Bazley against Temple for (τ⁻, p̄, ¹⁶O)

With rounded mass ratios and Coulomb forces alone, (τ⁻, p̄, ¹⁶O) has masses 15/8, 1 and 16 and charges −1, −1 and 8. In the 3D continuum (ħ = 1),
H = 4p₁²/15 + p₂²/2 + p₃²/32 + 1/r₁₂ − 8/r₁₃ − 8/r₂₃.
E is the bottom of the spectrum at zero total momentum.

Final and intermediate bounds are rounded outwards (lower ones down, upper ones up), with the masses around a fixed centre rounded up. Gaps come from the printed bounds.

1. Bazley's projection. Since p₃² = (p₁ + p₂)² = 0.4p₁² − 2p₂²/3 + (5/3)(0.6p₁ + p₂)², the kinetic energy is at least that of masses 1.80 and 1.05 around a fixed centre. Without 1/r₁₂ the ground state is exp(−14.4r₁₃ − 8.4r₂₃), at −57.6 − 33.6 = −91.2, and the next level is 25.2 higher. That alone gives E ≥ −91.2. The bare ground state has ⟨r₁₂⟩ = 3/28.8 + 3/16.8 − (3·14.4² + 7·14.4·8.4 + 3·8.4²)/(2·22.8³) ≤ 0.2119, so by Cauchy–Schwarz 1/r₁₂ is at least 1/0.2119 times its projector. That lifts this one state and leaves the next level where it is.
E ≥ −91.2 + min(1/0.2119, 25.2) ≥ −86.481. It also shows that H's second level is at least −66.

2. Unscreened exponents. For ψ = exp(−13.4r₁₃ − 7.53r₂₃),
Hψ/ψ = −80271619/960000 − 19/(1200r₁₃) + 0.000625/r₂₃ + 1/r₁₂ − 6.306375·cos θ, with θ the angle at 3.
1/r₁₃ has mean and standard deviation 13.4, and 1/r₂₃ has 7.53; cos θ has mean 0 and variance 1/3. These are independent. Particle 2's cloud has the potential 1/r − (7.53 + 1/r)e^(−15.06r), and ⟨1/r₁₂²⟩ = ∫k dk/((1 + k²/718.24)(1 + k²/226.8036))².
⟨1/r₁₂⟩ = 13.4·7.53·(13.4² + 3·13.4·7.53 + 7.53²)/20.93³ ≈ 5.931359
⟨1/r₁₂²⟩ = 2·100.902²·236.2609/122.8591² − 8·100.902⁴·ln(13.4/7.53)/122.8591³ ≈ 60.99066, so Var(1/r₁₂) ≈ 25.8096
⟨1/(r₁₂r₁₃)⟩ = 13.4²·7.53·28.46/20.93² ≈ 87.84176, so their covariance is about 8.36155
⟨1/(r₁₂r₂₃)⟩ = 7.53²·13.4·34.33/20.93² ≈ 59.54292, so their covariance is about 14.8798
⟨cos θ/r₁₂⟩ = 100.902²/20.93³ ≈ 1.11043
H's mean is −80271619/960000 − (19/1200)·13.4 + 0.000625·7.53 + 5.931359, between −77.893 and −77.892, so E ≤ −77.892. Its variance, about ((19/1200)·13.4)² + (0.000625·7.53)² + 6.306375²/3 + 25.8096 − (19/600)·8.36155 + 0.00125·14.8798 − 12.61275·1.11043, is at most 24.86.
Temple's inequality, mean − variance/(second level − mean), gives E ≥ −77.893 − 24.86/(77.892 − 66) ≥ −79.984.

3. Screened exponents. For ψ = exp(−13.2r₁₃ − 7r₂₃),
Hψ/ψ = −77.94025 − 0.135/r₁₃ − 0.5625/r₂₃ + 1/r₁₂ − 5.775·cos θ.
1/r₁₃ has mean and standard deviation 13.2, and 1/r₂₃ has 7.
⟨1/r₁₂⟩ = 13.2·7·(13.2² + 3·13.2·7 + 7²)/20.2³ ≈ 5.61009
⟨1/r₁₂²⟩ = 2·92.4²·223.24/125.24² − 8·92.4⁴·ln(13.2/7)/125.24³ ≈ 54.7310, so Var(1/r₁₂) ≈ 23.258
⟨1/(r₁₂r₁₃)⟩ = 13.2²·7·27.2/20.2² ≈ 81.3040, so their covariance is about 7.2508
⟨1/(r₁₂r₂₃)⟩ = 7²·13.2·33.4/20.2² ≈ 52.9436, so their covariance is about 13.673
⟨cos θ/r₁₂⟩ = 92.4²/20.2³ ≈ 1.0358
H's mean is −77.94025 − 0.135·13.2 − 0.5625·7 + 5.61009, between −78.050 and −78.049, so E ≤ −78.049. Its variance, about (0.135·13.2)² + (0.5625·7)² + 5.775²/3 + 23.258 − 0.27·7.2508 − 1.125·13.673 − 11.55·1.0358, is at most 23.76.
Temple's inequality gives E ≥ −78.050 − 23.76/(78.049 − 66) ≥ −80.022.

4. Retuned exponents, aimed at Temple's bound. For ψ = exp(−13.35r₁₃ − 7.3r₂₃),
Hψ/ψ = −81.405765625 − 0.045625/r₁₃ − 0.24375/r₂₃ + 1/r₁₂ − 6.0909375·cos θ.
1/r₁₃ has mean and standard deviation 13.35, and 1/r₂₃ has 7.3.
⟨1/r₁₂⟩ = 13.35·7.3·(13.35² + 3·13.35·7.3 + 7.3²)/20.65³ ≈ 5.79794
⟨1/r₁₂²⟩ = 2·97.455²·231.5125/124.9325² − 8·97.455⁴·ln(13.35/7.3)/124.9325³ ≈ 58.3607, so Var(1/r₁₂) ≈ 24.745
⟨1/(r₁₂r₁₃)⟩ = 13.35²·7.3·27.95/20.65² ≈ 85.2761, so their covariance is about 7.8736
⟨1/(r₁₂r₂₃)⟩ = 7.3²·13.35·34/20.65² ≈ 56.7239, so their covariance is about 14.399
⟨cos θ/r₁₂⟩ = 97.455²/20.65³ ≈ 1.0786
H's mean is −81.405765625 − 0.045625·13.35 − 0.24375·7.3 + 5.79794, between −77.997 and −77.996, so E ≤ −77.996. Its variance, about (0.045625·13.35)² + (0.24375·7.3)² + 6.0909375²/3 + 24.745 − 0.09125·7.8736 − 0.4875·14.399 − 12.181875·1.0786, is at most 19.78.
Temple's inequality gives E ≥ −77.997 − 19.78/(77.996 − 66) ≥ −79.646.

Result: −79.646 ≤ E ≤ −78.049. Relative to the trial state's total binding, 78.049, the gaps are 16.8% (no repulsion), 10.8% (Bazley), 2.5% (Temple, unscreened exponents), 2.5% (Temple, screened exponents) and 2.0% (Temple, retuned exponents). A large basis gives −78.112 (uncertified), 1.534 above the lower bound and 0.063 below the upper. By Eckart's inequality, the ground state's weight in exp(−13.2r₁₃ − 7r₂₃) is at least (78.049 − 66)/(79.646 − 66) ≥ 0.88.